Anticommutation bounds for Ising bonds with mixed axes on a ring of 3 linked tetrahedra

With Pauli matrices X, Y, Z on 12 sites, H is the sum of
XᵢXⱼ on i–j = 1–2, 1–3, 1–12, 2–4, 3–4, 4–5, 5–6, 5–7, 6–8, 7–8, 8–9, 9–10, 9–11, 10–12, 11–12
ZᵢZⱼ on i–j = 1–4, 2–3, 5–8, 6–7, 9–12, 10–11
Bound its lowest eigenvalue E₀.

Bounds, including those on the stars' eigenvalues, are rounded outwards (lower ones down, upper ones up). Percentages come from the printed bounds.

The 21 terms alone give E₀ ≥ −21×1 = −21. If strings P anticommute in pairs, (Σ cP)² = Σ c². Split H into such groups, and add up their minima:
  X₁X₂ + Z₂Z₃ ≥ −√2
  X₂X₄ + Z₁Z₄ ≥ −√2
  X₅X₆ + Z₅Z₈ ≥ −√2
  X₆X₈ + Z₆Z₇ ≥ −√2
  X₁₀X₁₂ + Z₁₀Z₁₁ ≥ −√2
  X₁₁X₁₂ + Z₉Z₁₂ ≥ −√2
  the 9 terms left, one by one, ≥ −9
So E₀ ≥ −6×√2 − 9×1 ≥ −17.486.

Halving some terms between two groups does better:
  X₁X₂ + 0.5Z₂Z₃ ≥ −√1.25
  X₁X₃ ≥ −1
  X₁X₁₂ + 0.5Z₁Z₄ ≥ −√1.25
  X₂X₄ + 0.5Z₁Z₄ ≥ −√1.25
  X₃X₄ + 0.5Z₂Z₃ ≥ −√1.25
  X₄X₅ + 0.5Z₅Z₈ ≥ −√1.25
  X₅X₆ + 0.5Z₆Z₇ ≥ −√1.25
  X₅X₇ ≥ −1
  X₆X₈ + 0.5Z₆Z₇ ≥ −√1.25
  X₇X₈ + 0.5Z₅Z₈ ≥ −√1.25
  X₈X₉ ≥ −1
  X₉X₁₀ + 0.5Z₁₀Z₁₁ ≥ −√1.25
  X₉X₁₁ + 0.5Z₁₀Z₁₁ ≥ −√1.25
  X₁₀X₁₂ + 0.5Z₉Z₁₂ ≥ −√1.25
  X₁₁X₁₂ + 0.5Z₉Z₁₂ ≥ −√1.25
So E₀ ≥ −12×√1.25 − 3×1 ≥ −16.417.

Or split H into stars, each with half of each of one site's bonds. Their lowest eigenvalues are at least −1.582 for {1,4,5,8,9,12} and −1.119 for {2,3,6,7,10,11}, so E₀ ≥ −16.206.

From above, take a stabilizer state with X₁X₂ = X₁X₃ = X₁X₁₂ = X₂X₄ = X₅X₆ = X₅X₇ = X₆X₈ = X₈X₉ = X₉X₁₀ = X₉X₁₁ = X₁₀X₁₂ = −1. Then X₃X₄ = X₁X₂·X₁X₃·X₂X₄ = −1, X₇X₈ = X₅X₆·X₅X₇·X₆X₈ = −1, X₁₁X₁₂ = X₉X₁₀·X₉X₁₁·X₁₀X₁₂ = −1 and X₄X₅ = X₁X₂·X₁X₁₂·X₂X₄·X₅X₆·X₆X₈·X₈X₉·X₉X₁₀·X₁₀X₁₂ = +1 (frustrated). The other 6 terms average 0, as each anticommutes with one of these (Z₁Z₄ with X₁X₂, Z₂Z₃ with X₁X₂, Z₅Z₈ with X₅X₆, Z₆Z₇ with X₅X₆, Z₉Z₁₂ with X₁X₁₂, Z₁₀Z₁₁ with X₉X₁₀). So E₀ ≤ −14×1 + 1 = −13.

A Lanczos vector on 4096 states certifies E₀ ≤ −14.18297. Relative to that upper bound, the groups are 16% off, the stars 14% and the stabilizer state 8.3%. A moment bound minimizes ⟨H⟩ requiring only ⟨O†O⟩ ≥ 0, for O in the span of 1 and:
  the 36 single Paulis (13 moments after symmetry): E₀ ≥ −20.190, 42% off
  the 21 terms, knowing only which anticommute (Lovász): E₀ ≥ −16.156, 14% off
  the terms, with their true products (25 moments): E₀ ≥ −16.156, 14% off
  + all strings on a site or bond (81 moments, 0.2 s): E₀ ≥ −14.986, 5.7% off
  + products of touching terms (120 moments, 0.3 s): E₀ ≥ −14.430, 1.7% off
  + products of any two terms (374 moments, 4 s): E₀ ≥ −14.18298, <0.001% off

Uncertified means of each type of term:
term | Lovász | last relaxation | a ground state
XX | −0.928 | −0.792 | −0.792
ZZ | −0.371 | −0.386 | −0.386